A biaxial molecular magnet of spin 10 in a tilted field: bounds from sums of squares

A giant spin has the anisotropy D S_z² + E′(S_x² − S_y²), with D = 1 and E′ = −0.3, so that x is its easy axis and z its hard one. The Zeeman field is (20, 0, 10). On the 21 states of S = 10, with [S_x, S_y] = iS_z,
H = −0.3 S_x² + 0.3 S_y² + S_z² − 20 S_x − 10 S_z.
Bound the lowest eigenvalue E.

Bounds are rounded outwards (lower ones down, upper ones up). Gaps and percentages come from the printed numbers, unless stated otherwise.

A coherent state along the unit vector n has ⟨S_x²⟩ = 95 n_x² + 5, so ⟨H⟩ = −28.5 n_x² + 28.5 n_y² + 95 n_z² − 200 n_x − 100 n_z + 5. At n = (√0.9516, 0, 0.22), E ≤ −234.622. At the unrounded minimum the curvatures of ⟨H⟩/S are 31.91 and 44.00, so harmonic fluctuations would lower its −234.6229 by (√44.00 − √31.91)²/4, to −234.8651 (uncertified). With m the projection on the unrounded best n, the states m = 9 and 8 lie 38.0 and 74.2 above m = 10, and |⟨10|H|8⟩| ≈ 4.39. Mixing m ≥ 8 gives E ≤ −234.8815 and m ≥ 6 gives E ≤ −234.8842.

Berezin–Lieb. H is an integral over coherent-state projectors, which resolve the identity, of a function found by S_x → 11 n_x and S_x² → 11·11.5 n_x² − 5.5. So E is at least that function's minimum on the sphere. The function is −37.95 n_x² + 37.95 n_y² + 126.5 n_z² − 220 n_x − 110 n_z − 5.5. Adding 150.535 (n² − 1) and completing squares, E ≥ −5.5 − 150.535 − 110²/112.585 − 55²/277.035 ≥ −274.429.

Real squares. Adding 1.275 times the Casimir S_x² + S_y² + S_z² = 110 gives H + 140.25 = 0.975 S_x² + 1.575 S_y² + 2.275 S_z² − 20 S_x − 10 S_z. Completing each square, E ≥ −140.25 − 10²/0.975 − 5²/2.275 ≥ −253.804. Equality would need the sharp values S_x ≈ 10.3, S_y = 0 and S_z ≈ 2.20, against ΔS_y ΔS_z ≥ |⟨S_x⟩|/2 ≈ 5.15.

Complex squares are positive too, and bring in the commutators:
A = 0.9321 S_x + 0.172 iS_y − 9.085, A†A = 0.86881041 S_x² + 0.029584 S_y² − 16.936257 S_x − 0.1603212 S_z + 82.537225,
B = 2.2321 S_z − 1.83 iS_y − 4.914, B†B = 3.3489 S_y² + 4.98227041 S_z² − 4.084743 S_x − 21.9370788 S_z + 24.147396.
With 1.2321 times the Casimir,
H + 135.531 = 0.9321 S_x² + 1.5321 S_y² + 2.2321 S_z² − 20 S_x − 10 S_z = A†A/0.9321 + B†B/2.2321 + r S_y² − 9.085²/0.9321 − 4.914²/2.2321,
where r = 1.5321 − 0.172²/0.9321 − 1.83²/2.2321 ≈ 2.5×10⁻⁵ > 0. So E ≥ −135.531 − 9.085²/0.9321 − 4.914²/2.2321 ≥ −234.899.

Diagonalization gives E ≤ −234.884235, which is about 0.261 below the best coherent state's −234.6229. Gaps are shares of that 0.261. The ground state's unrounded moments give ⟨A†A/0.9321⟩ ≈ 0.014, ⟨B†B/2.2321⟩ ≈ 0.0011 and ⟨r S_y²⟩ ≈ 0.00015. The harmonic estimate is too high by 7.3%. The best sums of squares of polynomials of degree d in the spin give these bounds, beside the (uncertified) moments of their dual solutions. Each row has its own certificate, which isn't printed, so d = 1 can beat the rounded squares above.
d | operators | E ≥ | gap | ⟨S_x²⟩ | ⟨S_y²⟩ | ⟨S_z²⟩ | ⟨S_x⟩ | ⟨S_z⟩ | time
1 | 4 | −234.898844 | 5.6% | 95.21 | 5.94 | 8.84 | 9.75 | 2.20 | 20 ms
2 | 9 | −234.884236 | 0.00038% | 95.23 | 5.89 | 8.88 | 9.75 | 2.20 | 70 ms
exact | – | −234.884236 | – | 95.23 | 5.89 | 8.88 | 9.75 | 2.20 | –

For other spins, with the linear terms multiplied by S/10, the energy, that scale and each method's gap are below. The row S = 10 uses the figures above, and the others unrounded ones.
S | E ≤ | scale | Berezin–Lieb | real squares | d = 1 | d = 2
5/2 | −13.572 | 0.0620 | 17086% | 7373% | 24% | ≤0.01%
5 | −57.241 | 0.129 | 15734% | 7264% | 11% | ≤0.01%
10 | −234.884 | 0.261 | 15151% | 7249% | 5.6% | 0.00038%
20 | −951.390 | 0.526 | 14846% | 7235% | 2.8% | ≤0.01%
40 | −3829.285 | 1.06 | 14706% | 7234% | 1.4% | ≤0.01%